A one-dimensional cluster ABCD with contact forces

The real line holds one particle A of mass 2, one particle B of mass 1, one particle C of mass 2 and one particle D of mass 4. H = Σpᵢ²/2mᵢ + Σgᵢⱼδ(xᵢ − xⱼ) over six pairs (ħ = 1), where g(AB) = −2, g(AC) = 1, g(AD) = −3, g(BC) = 2, g(BD) = −1 and g(CD) = −4. Is ABCD stable, and where is the bottom E of its spectrum?

Decimal bounds, including those on the margin of stability, are rounded outwards (lower ones down, upper ones up). Percentages come from the printed bounds.

A pair of reduced mass μ has the cusp exp(−κ|x|), with κ = −μg: κ(AB) = 2 × 2/3 = 4/3, κ(AC) = −1 × 1 = −1, κ(AD) = 3 × 4/3 = 4, κ(BC) = −2 × 2/3 = −4/3, κ(BD) = 1 × 4/5 = 4/5 and κ(CD) = 4 × 4/3 = 16/3. So AB is bound at −½ × 4/3 × 2 = −4/3, AD is bound at −½ × 4 × 3 = −6, BD is bound at −½ × 4/5 × 1 = −2/5 and CD is bound at −½ × 16/3 × 4 = −32/3.

Hall–Post: the internal kinetic energy is the sum of the pairs' relative ones with weights (mᵢ + mⱼ)/9, and each weight divides that pair's energy. Dropping the AC and BC repulsion leaves E ≥ −(4/3)/(1/3) − 6/(2/3) − (2/5)/(5/9) − (32/3)/(2/3) = −743/25 = −29.7200.

Barta: E is at least the least Hψ/ψ of any positive ψ. The product ψ of the six cusps cancels every δ, and decays in each gap at the rate a = Σκ of the pairs spanning it. With vᵢ = −∂ᵢ ln ψ/mᵢ, the twelve orderings up to reflection have
ordering | a | v | Hψ/ψ = −Σ½mv² | probability
ABCD | 13/3, 37/15, 152/15 | −13/6, 28/15, −23/6, 38/15 | −1019/30 | 0.0219
ABDC | 13/3, 37/15, 3 | −13/6, 28/15, −2/15, 3/2 | −157/18 | 0.0740
ACBD | 13/3, 28/3, 152/15 | −13/6, −5/2, −4/5, 38/15 | −241/10 | 0.0058
ACDB | 13/3, 28/3, 4/5 | −13/6, −5/2, 32/15, 4/5 | −611/30 | 0.0733
ADBC | 13/3, 97/15, 3 | −13/6, −8/15, 52/15, 3/2 | −1217/90 | 0.0282
ADCB | 13/3, 97/15, 4/5 | −13/6, −8/15, 17/6, 4/5 | −245/18 | 0.1058
BACD | 4/5, 37/15, 152/15 | −4/5, −5/6, −23/6, 38/15 | −2569/90 | 0.1186
BADC | 4/5, 37/15, 3 | −4/5, −5/6, −2/15, 3/2 | −33/10 | 0.4007
BCAD | 4/5, 97/15, 152/15 | −4/5, −17/6, −11/6, 38/15 | −2209/90 | 0.0453
BDAC | 4/5, 28/3, 3 | −4/5, −32/15, 19/6, 3/2 | −217/10 | 0.1059
CABD | 3, 28/3, 152/15 | −3/2, −19/6, −4/5, 38/15 | −763/30 | 0.0084
CBAD | 3, 97/15, 152/15 | −3/2, −52/15, −11/6, 38/15 | −2201/90 | 0.0121
The least value, in ABCD, proves E ≥ −1019/30 ≥ −33.9667. The probabilities go as 1/Πa, and averaging with their unrounded values gives E ≤ −13.4696.

The v need not be a gradient. Squaring ∂ᵢ + mᵢvᵢ proves E ≥ −max Σ½mv² whenever the separation speeds of two neighbours, before and after their exchange, add up to at least −2g: 4 for AB, −2 for AC, 6 for AD, −4 for BC, 2 for BD and 8 for CD. The optimum rounds to this, with v reversed and negated in mirror images.
ordering | v | Σ½mv²
ABCD | −1.34, 1.84, −2.78, 1.59 | 16.273
ABDC | −2.39, 1.18, −0.61, 3.02 | 16.2729
ACBD | −1.82, −1.81, −1.19, 2.12 | 16.28535
ACDB | −1.54, −2.56, 1.9, 0.59 | 16.31925
ADBC | −2.74, −0.29, 3.5, 1.59 | 16.3289
ADCB | −2.48, −0.51, 3.03, 0.94 | 16.2933
BACD | −1.46, −0.64, −2.61, 2 | 16.2875
BADC | −2.24, −1.81, −0.16, 3.23 | 16.269
BCAD | −0.5, −1.93, −1.96, 2.07 | 16.2613
BDAC | −1.28, −1.77, 2.58, 1.6 | 16.3014
CABD | −0.8, −2.81, −0.54, 1.95 | 16.2869
CBAD | −0.73, −3.3, −1.57, 1.98 | 16.2836
In BADC, for instance, BA has 0.43 + 3.57 = 4 with ABDC, AD has 1.65 + 4.35 = 6 with BDAC and DC has 3.39 + 4.61 = 8 with BACD. Hence E ≥ −16.3289.

For an upper bound, let the rate in a gap depend freely on the two groups that it separates: a = 4.5 for A–BCD, 1.2 for B–ACD, 4.8 for C–ABD, 9.1 for D–ABC, 3.8 for AB–CD, 9.2 for AC–BD and 6.6 for AD–BC.
ordering | probability | v | Σ½mv² | contacts Σga
ABCD | 0.0347 | −2.25, 0.7, −2.65, 2.275 | 22.68 | −9 + 7.6 − 36.4 = −37.8
ABDC | 0.0659 | −2.25, 0.7, −0.25, 2.4 | 11.19 | −9 − 3.8 − 19.2 = −32
ACBD | 0.0144 | −2.25, −2.35, 0.1, 2.275 | 20.94 | 4.5 + 18.4 − 9.1 = 13.8
ACDB | 0.1088 | −2.25, −2.35, 2, 1.2 | 19.31 | 4.5 − 36.8 − 1.2 = −33.5
ADBC | 0.0379 | −2.25, −0.525, 1.8, 2.4 | 12.99 | −13.5 − 6.6 + 9.6 = −10.5
ADCB | 0.1517 | −2.25, −0.525, 2.7, 1.2 | 13.62 | −13.5 − 26.4 + 2.4 = −37.5
BACD | 0.1303 | −1.2, −1.3, −2.65, 2.275 | 19.78 | −2.4 + 3.8 − 36.4 = −35
BADC | 0.2470 | −1.2, −1.3, −0.25, 2.4 | 8.295 | −2.4 − 11.4 − 19.2 = −33
BCAD | 0.0750 | −1.2, −2.7, −1.25, 2.275 | 19.92 | 2.4 + 6.6 − 27.3 = −18.3
BDAC | 0.1020 | −1.2, −2, 2.2, 2.4 | 19.32 | −1.2 − 27.6 + 4.8 = −24
CABD | 0.0135 | −2.4, −2.2, 0.1, 2.275 | 20.96 | 4.8 − 18.4 − 9.1 = −22.7
CBAD | 0.0188 | −2.4, −1.8, −1.25, 2.275 | 19.29 | 9.6 − 13.2 − 27.3 = −30.9
The unrounded entries give E ≤ −15.1517, and sums of 3, 8 and 24 such functions give −15.2681, −15.4649 and −15.5416 (0.96 s).

Against E ≤ −15.5416, relative gaps are 91% for Hall–Post, 119% for Barta and 4.8% for the unrounded v, whose bound is −16.2879 (20 ms). Dropping the AC repulsion lowers that to −18.199. Dropping the BC repulsion lowers that to −18.082. Uncertified, the optimum's multipliers (and the trial state) give probability 0.164 (0.215) to BADC, 0.140 (0.156) to ADCB and 0.133 (0.132) to BACD, the trial state's three likeliest orderings, while ⟨δ⟩ is 1.39 (1.25) for AB, 1.52 (1.91) for AC, 3.76 (3.61) for AD, 0.47 (0.71) for BC, 0.99 (1.04) for BD and 5.00 (5.01) for CD.

The same bound on the fragments gives thresholds of at least −15.1401 for B + ACD, −12 for AB + CD, at least −10.6667 for A + BCD, at least −9.0465 for C + ABD, −6 for AD + BC, at least −1.3334 for D + ABC and −2/5 for AC + BD. So ABCD is stable, by at least 0.4015, or about 2.6% of |E|.